Quantum Max Cut on a graph with 13 vertices and 21 edges

On 13 qubits, hᵢⱼ = (1 − SWAPᵢⱼ)/2 projects on a singlet. Bound the top eigenvalue λ of Σ hᵢⱼ over the 21 edges 1–2, 1–9, 2–3, 2–11, 3–4, 3–5, 4–5, 4–12, 5–6, 6–7, 6–11, 7–8, 8–9, 8–10, 8–11, 9–10, 9–11, 10–11, 10–13, 11–12, 12–13.

Bounds are rounded outwards (lower ones down, upper ones up). Percentages come from the printed bounds, and the share of λ that the matching achieves is rounded down.

Any state's score bounds λ from below. A maximum cut, {1,3,4,6,8,11,13} | {2,5,7,9,10,12}, misses 3–4, 6–11, 8–11, 9–10, and scores 17/2 as a product state. Singlets on the matching 1–2, 3–5, 4–12, 6–11, 7–8, 10–13 leave 1/4 on the other edges, and score 6 + 15/4 = 9.75.

From above, a star of d edges has Σh ≤ (d+1)/2, so the positive parts of 2⟨h⟩ − 1 form a fractional matching. Its dual, yᵢ + yⱼ ≥ 1 with y = 1/2 on every vertex, gives λ ≤ (21 + 6.5)/2 = 13.75.

Squares of Hermitian operators are nonnegative, and expand by h² = h and {hᵢⱼ, hᵢₖ} = (hᵢⱼ + hᵢₖ − hⱼₖ)/2. Images are under the 6 symmetries generated by (4 5)(6 12)(7 13)(8 10) and (1 7)(2 6)(3 5)(8 9).
  (4 − 2h₁,₂ − 3h₁,₉)² = 16 − 9h₁,₂ − 12h₁,₉ − 3h₂,₉, weight 9, 3 images
  (5 − 2(h₁,₂ + h₂,₁₁) − 3h₂,₃)² = 25 − 11(h₁,₂ + h₂,₁₁) − 15h₂,₃ − 3(h₁,₃ + h₃,₁₁) − 2h₁,₁₁, weight 21, 3 images
  (9 − 5h₁,₉ − 3(h₈,₉ + h₉,₁₀) − 4h₉,₁₁)² = 81 − 40h₁,₉ − 27(h₈,₉ + h₉,₁₀) − 34h₉,₁₁ − 7.5(h₁,₈ + h₁,₁₀) − 10h₁,₁₁ − 4.5h₈,₁₀ − 6(h₈,₁₁ + h₁₀,₁₁), weight 5, 3 images
  (3 − (h₂,₁₁ + h₆,₁₁ + h₈,₁₁ + h₉,₁₁ + h₁₀,₁₁ + h₁₁,₁₂))² ≤ 9 − 2.5(h₂,₁₁ + h₆,₁₁ + h₈,₁₁ + h₉,₁₁ + h₁₀,₁₁ + h₁₁,₁₂) − 0.5(h₈,₉ + h₈,₁₀ + h₉,₁₀) (non-edges dropped), weight 33
  (3 − 2(h₃,₄ + h₃,₅ + h₄,₅))² = 9 − 6(h₃,₄ + h₃,₅ + h₄,₅), weight 52
The weighted sum is ≥ 0, with constant 3×9×16 + 3×21×25 + 3×5×81 + 33×9 + 52×9 = 3987. Dropping non-edges, each coefficient of −h should reach 312:
  1–2, 6–7, 12–13: 9×9 + 21×11 = 312
  1–9, 7–8, 10–13: 9×12 + 5×40 = 308, short by 4 each
  2–3, 4–12, 5–6: 21×15 = 315
  2–11, 6–11, 11–12: 21×11 + 33×2.5 = 313.5
  3–4, 3–5, 4–5: 52×6 = 312
  8–9, 8–10, 9–10: 2×5×27 + 5×4.5 + 33×0.5 = 309, short by 3 each
  8–11, 9–11, 10–11: 2×5×6 + 5×34 + 33×2.5 = 312.5
Since h ≤ 1, λ ≤ (3987 + 21)/312 < 12.8462.

Diagonalization certifies 11.3481 ≤ λ ≤ 11.3482. Measured from the lower end, the stars are 21% off and these squares 13%. At level k of a hierarchy, a semidefinite program finds the best sum of squares of degree-k polynomials in Paulis or swaps:
  Pauli level 1 (20 moments): λ ≤ 15.6160, 38% off
  swap level 1 (414 moments, 0.1 s): λ ≤ 12.0344, 6.0% off
  Pauli level 2 (414 moments, 0.4 s): λ ≤ 11.7422, 3.5% off
  swap level 1 plus products of two edges (1783 moments, 5 s): λ ≤ 11.4335, 0.75% off

Uncertified ⟨h⟩ at swap level 1 (in brackets, the top eigenstate), for one edge of each symmetry class: 0.61 (0.65) on 1–2, 0.80 (0.74) on 1–9, 0.72 (0.73) on 2–3, 0.55 (0.44) on 2–11, 0.49 (0.41) on 3–4, 0.42 (0.41) on 8–9, 0.41 (0.40) on 8–11. The relaxation puts 24.353 on the 78 pairs within {1…13}, where a total spin ≥ 1/2 allows (13 − 1)(13 + 3)/8 = 24. That constraint alone gives 11.9196, closing 17% of the gap.

Total spin 13/2 scores 0. For each lower total spin S, the top eigenvalue, and its bound from swap level 1 with ⟨hS²⟩ = S(S+1)⟨h⟩ imposed:
  S = 11/2, irrep [12,1], dimension 13 − 1 = 12: x/2 ≈ 3.689, where x⁴ − 14x³ + 62x² − 104x + 52 = 0; bound 3.690
  S = 9/2, irrep [11,2], dimension 78 − 13 = 65: 5.826; bound 6.255
  S = 7/2, irrep [10,3], dimension 286 − 78 = 208: 7.771; bound 8.473
  S = 5/2, irrep [9,4], dimension 715 − 286 = 429: 9.378; bound 10.105
  S = 3/2, irrep [8,5], dimension 1287 − 715 = 572: 10.691; bound 11.252
  S = 1/2, irrep [7,6], dimension 1716 − 1287 = 429: 11.348; bound 11.919
Only S = 1/2 has a bound reaching λ.

By the printed squares alone, the matching achieves 9.75/12.8462 ≥ 75.8% of λ.